Hydrogen in a lens-shaped cavity

Hard paraboloids keep an electron to r + z < 4 and r − z < 6, with H = −½∇² − 1/r, in atomic units. Enclose E, the lowest level with L_z = 0, in the 3D continuum.

Bounds are rounded outwards (lower ones down, upper ones up), as are the least and greatest ratios before they are added. Gaps come from the printed numbers.

The cavity runs from z = −3 to 2, so the free atom gives E ≥ −0.5. The ball of radius 2 about the nucleus fits inside, so a local-energy bound in it gives E ≤ −0.1249. The ball of radius 5 contains the cavity, so a local-energy bound in it gives E ≥ −0.4965.

With ξ = r + z, η = r − z and ψ = f(ξ)g(η), r(H − ε)ψ/ψ = α(ξ) + β(η) − 1, where
  αf = −ξf″ − f′ − ½εξf,
  βg = −ηg″ − g′ − ½εηg.
For positive f and g that vanish at the wall, min α + min β ≥ 1 proves E ≥ ε, and max α + max β ≤ 1 proves E ≤ ε, since (H − ε)ψ/ψ then has one sign (Barta). Put ξ = 4t in f and η = 6t in g, with derivatives in t from now on. When a quotient's numerator and denominator are expanded in t^j(1 − t)^(n − j), it is a weighted mean of the ratios of their coefficients.

At ε = −0.6:
  αf = −0.25t f″ − 0.25f′ + 1.2t f, and a finite α needs f″(1) = −f′(1),
  f = (1 − t)(5 − 6t + 4t² − t³) = 5 − 11t + 10t² − 5t³ + t⁴,
  α = (2.75 − 1.25t − 3.2t² + 4.8t³ − 1.2t⁴)/(5 − 6t + 4t² − t³),
  with ratios 2.75/5 ≈ 0.550, 9.75/14 ≈ 0.696, 9.55/16 ≈ 0.597, 5.65/9 ≈ 0.628, 1.9/2 ≈ 0.950.
  3βg = −0.5t g″ − 0.5g′ + 5.4t g, and a finite β needs g″(1) = −g′(1),
  g = (1 − t)(8 − 15t + 15t² − 8t³ + 2t⁴) = 8 − 23t + 30t² − 23t³ + 10t⁴ − 2t⁵,
  β = (11.5 − 5.3t − 26t² + 56t³ − 43.2t⁴ + 10.8t⁵)/[3(8 − 15t + 15t² − 8t³ + 2t⁴)],
  with ratios 11.5/24 ≈ 0.479, 52.2/75 ≈ 0.696, 67.8/105 ≈ 0.646, 61.2/81 ≈ 0.756, 27.1/33 ≈ 0.821, 3.8/6 ≈ 0.633.
Since 0.55 + 0.47 > 1, E ≥ −0.6.

At ε = −0.3:
  αf = −0.25t f″ − 0.25f′ + 0.6t f,
  f = (1 − t)(5 − 6t + 4t² − t³) = 5 − 11t + 10t² − 5t³ + t⁴,
  α = (2.75 − 4.25t + 0.4t² + 2.4t³ − 0.6t⁴)/(5 − 6t + 4t² − t³),
  with ratios 2.75/5 ≈ 0.550, 6.75/14 ≈ 0.482, 4.15/16 ≈ 0.259, 1.45/9 ≈ 0.161, 0.7/2 ≈ 0.350.
  6βg = −t g″ − g′ + 5.4t g,
  g = (1 − t)(6 − 9t + 8t² − 4t³ + t⁴) = 6 − 15t + 17t² − 12t³ + 5t⁴ − t⁵,
  β = (15 − 20.6t + 6.4t² + 18.2t³ − 21.6t⁴ + 5.4t⁵)/[6(6 − 9t + 8t² − 4t³ + t⁴)],
  with ratios 15/36 ≈ 0.417, 54.4/126 ≈ 0.432, 74/192 ≈ 0.385, 63.8/156 ≈ 0.409, 26.6/66 ≈ 0.403, 2.8/12 ≈ 0.233.
Since 0.55 + 0.44 < 1, E ≤ −0.3.

Polynomials fitted to flatten α and β do better, and are checked exactly. Numerical solutions guide the fits and each ε. The ranges are taken at ε ≈ E, and gaps are relative to the free level's binding 1/2. Degrees 2 and 3 gave no enclosure.
degree | range of α | range of β | lower | upper | relative gap | seconds
4 | 0.038 | 0.11 | −0.65 | −0.33 | 0.64 | 0.2
6 | 4.2e-4 | 0.0030 | −0.4148 | −0.4106 | 0.0084 | 0.1
8 | 2.1e-6 | 3.3e-5 | −0.412341 | −0.412298 | 8.6e-5 | 0.1
11 | 2.8e-10 | 1.5e-8 | −0.412317605 | −0.412317586 | 3.8e-8 | 0.2
α and β approach the separation constants 0.5286 and 0.4714 (uncertified).

Varying the limit on r + z:
limit on r + z | lower | upper
2.8 | −0.27411 | −0.27410
3.6 | −0.38173 | −0.38172
4 | −0.41232 | −0.41231
5.6 | −0.46764 | −0.46763